Blume–Emery–Griffiths model on the checkerboard lattice, with J₁, J₂, K₁ and D

The infinite checkerboard lattice consists of the integer points (x, y) with x + y odd, with metric R² = x² + y². Only symmetries that also keep the grid of points with x and y both even count. Each site has a spin S = 0 or ±1, and H = Σ J SᵢSⱼ + Σ K Sᵢ²Sⱼ² + Σ D Sᵢ², counting each pair once, with couplings labelled by symmetry class.

class | R² | example | pairs per site
1 | 2 | (1,0) to (0,1) | 2
2 | 4 | (−1,0) to (1,0) | 1

Bound the ground-state energy per site, E₀, for (J₁, J₂, K₁, D) = (4, 2, 4, 1), (3, 1, 2, 2), (−3, 1, −3, 2) and (2, 1, −1, 2).

With spatial averages Q = ⟨S²⟩, C = ⟨SᵢSⱼ⟩ and X = ⟨Sᵢ²Sⱼ²⟩, the energy per site is E = 2J₁C₁ + J₂C₂ + 2K₁X₁ + DQ. An inequality that holds in every state of a small cluster can be averaged over all the cluster's symmetry images. That makes it a linear constraint on these moments in any configuration, periodic or not. Below, a, b, c, … are the values on a cluster's sites, in order, and brackets give the classes of their pairs. Each step adds a constraint that the last optimum violates, and minimizes E again. The steps were picked from a wider search, with the final certificate known.

For (4, 2, 4, 1), E = Q + 8C₁ + 2C₂ + 8X₁. Term by term, E ≥ −10 at the moments (Q, C₁, C₂, X₁) = (0, −1, −1, 0).
On the pair a (1,0), b (0,1) [in class 1], ab + a²b² ≥ 0 in all 3² states, so L₁ = C₁ + X₁ ≥ 0. It was −1 at the last optimum; now linear programming gives E ≥ −2 at (0, −1, −1, 1).
On (−1,0), (1,0) [in class 2], a² + b² + 2ab ≥ 0 in all 3² states, so L₂ = Q + C₂ ≥ 0. It was −1; now E ≥ −1 at (1, −1, −1, 1).
On the right triangle a (−1,0), b (1,0), c (0,1) [ac, bc in class 1; ab in 2], a² + b² + 2ab + ac + bc ≥ 0 in all 3³ states, so L₃ = Q + C₁ + C₂ ≥ 0. It was −1, but (1, 0, −1, 0) still reaches −1.
On the sites of L₁, −a² − b² + a²b² ≥ −1 in all 3² states, so L₄ = 1 − 2Q + X₁ ≥ 0. It was −1; now E ≥ −1/2 at (1/2, 0, −1/2, 0).
The certificate is E + 1/2 = 6L₁ + 2L₃ + (1/2)L₄ + (3/2)X₁, in which no term is negative. From above, a search of periodic cells suggests S = −1 at (1,0); S = +1 at (1,2); otherwise S = 0, with periods (2,2), (2,−2) (4-site √2×√2 cell). Per cell SᵢSⱼ sums to 0 over 8 and −2 over 4 pairs, which matches the optimum, so E₀ = −1/2.
Relative to the ordering energy (a uniformly random configuration’s energy minus this one’s), 38/9 + 1/2 = 85/18, the gap went 201%, 32%, 11%, 11%, 0, and dropping one constraint reopens it to 127% (L₁), 11% (L₃) or 11% (L₄). The simpler choice of S = 0 everywhere has moments (0, 0, 0, 0), so the certificate's nonzero term is L₄ = 1, and it lies (1/2)·1 = 1/2 above the lower bound.

For (3, 1, 2, 2), E = 2Q + 6C₁ + C₂ + 4X₁. With L₁ to L₄, E ≥ −1 at (0, −1, 1, 1).
On the sites of L₁, a² + b² − 2a²b² ≥ 0 in all 3² states, so L₅ = Q − X₁ ≥ 0. It was −1; now E ≥ 0 at (0, 0, 0, 0).
The certificate is E = 5L₁ + L₃ + L₅. Take S = 0 everywhere. Per cell SᵢSⱼ sums to 0 over 4 and 0 over 2 pairs, which matches the optimum, so E₀ = 0.
Relative to the ordering energy, 28/9, the gap went 32%, 0, and dropping one constraint reopens it to 161% (L₁), 32% (L₃) or 32% (L₅). For general couplings the multipliers are 2J₁ − J₂ on L₁, J₂ on L₃, 2J₁ − J₂ − 2K₁ on L₅ and 2K₁ + D − 2J₁ on Q. Varying D alone, the proof holds for D ≥ 2.

For (−3, 1, −3, 2), E = 2Q − 6C₁ + C₂ − 6X₁. With L₁ to L₅, E ≥ −11 at (1, 1, −1, 1).
On the sites of L₃, the integer N = 2c−a−b has ⟨N⟩ = 0 and ⟨N²⟩ = 6Q − 8C₁ + 2C₂, so N(N−1) ≥ 0 gives L₆ = 3Q − 4C₁ + C₂ ≥ 0. It was −2; now E ≥ −9 at (1, 1, 1, 1).
The certificate is E + 9 = L₆ + (1 − Q) + 2(1 − C₁) + 6(1 − X₁). Take S = +1 everywhere. Per cell SᵢSⱼ sums to 4 over 4 and 2 over 2 pairs, which matches the optimum, so E₀ = −9.
Relative to the ordering energy, −4/3 + 9 = 23/3, the gap went 26%, 0, and dropping one constraint reopens it to 26% (L₆). As C₂ = 1 + L₆ + 3(1 − Q) − 4(1 − C₁), and C₂ ≤ 1 always, any configuration within ε of E₀ has 1 − 2ε ≤ C₂ ≤ 1.

For (2, 1, −1, 2), E = 2Q + 4C₁ + C₂ − 2X₁. With L₁ to L₆, E ≥ −4 at (1, −1, 0, 1).
On the sites of L₃, a² + b² + 2c² + 2ab + 2ac + 2bc − a²c² − b²c² ≥ 0 in all 3³ states, so L₇ = 2Q + 2C₁ + C₂ − X₁ ≥ 0. It was −1; now E ≥ −3 at (1, −1, 1, 1).
The certificate is E + 3 = L₇ + 2(1 + C₁) + (1 − X₁). Take S = −1 where x ≡ 0 mod 2; otherwise S = +1 (2-site cell). Per cell SᵢSⱼ sums to −4 over 4 and 2 over 2 pairs, which matches the optimum, so E₀ = −3.
Relative to the ordering energy, 4/9 + 3 = 31/9, the gap went 29%, 0, and dropping one constraint reopens it to 29% (L₇). For general couplings the multipliers are D − 2J₂ on L₅, J₂ on L₇, 2J₁ − 2J₂ on (1 + C₁) and J₂ − 2K₁ − D on (1 − X₁). Varying D alone, the proof holds for 2 ≤ D ≤ 3.

The searches whose results were kept took 0.1 s.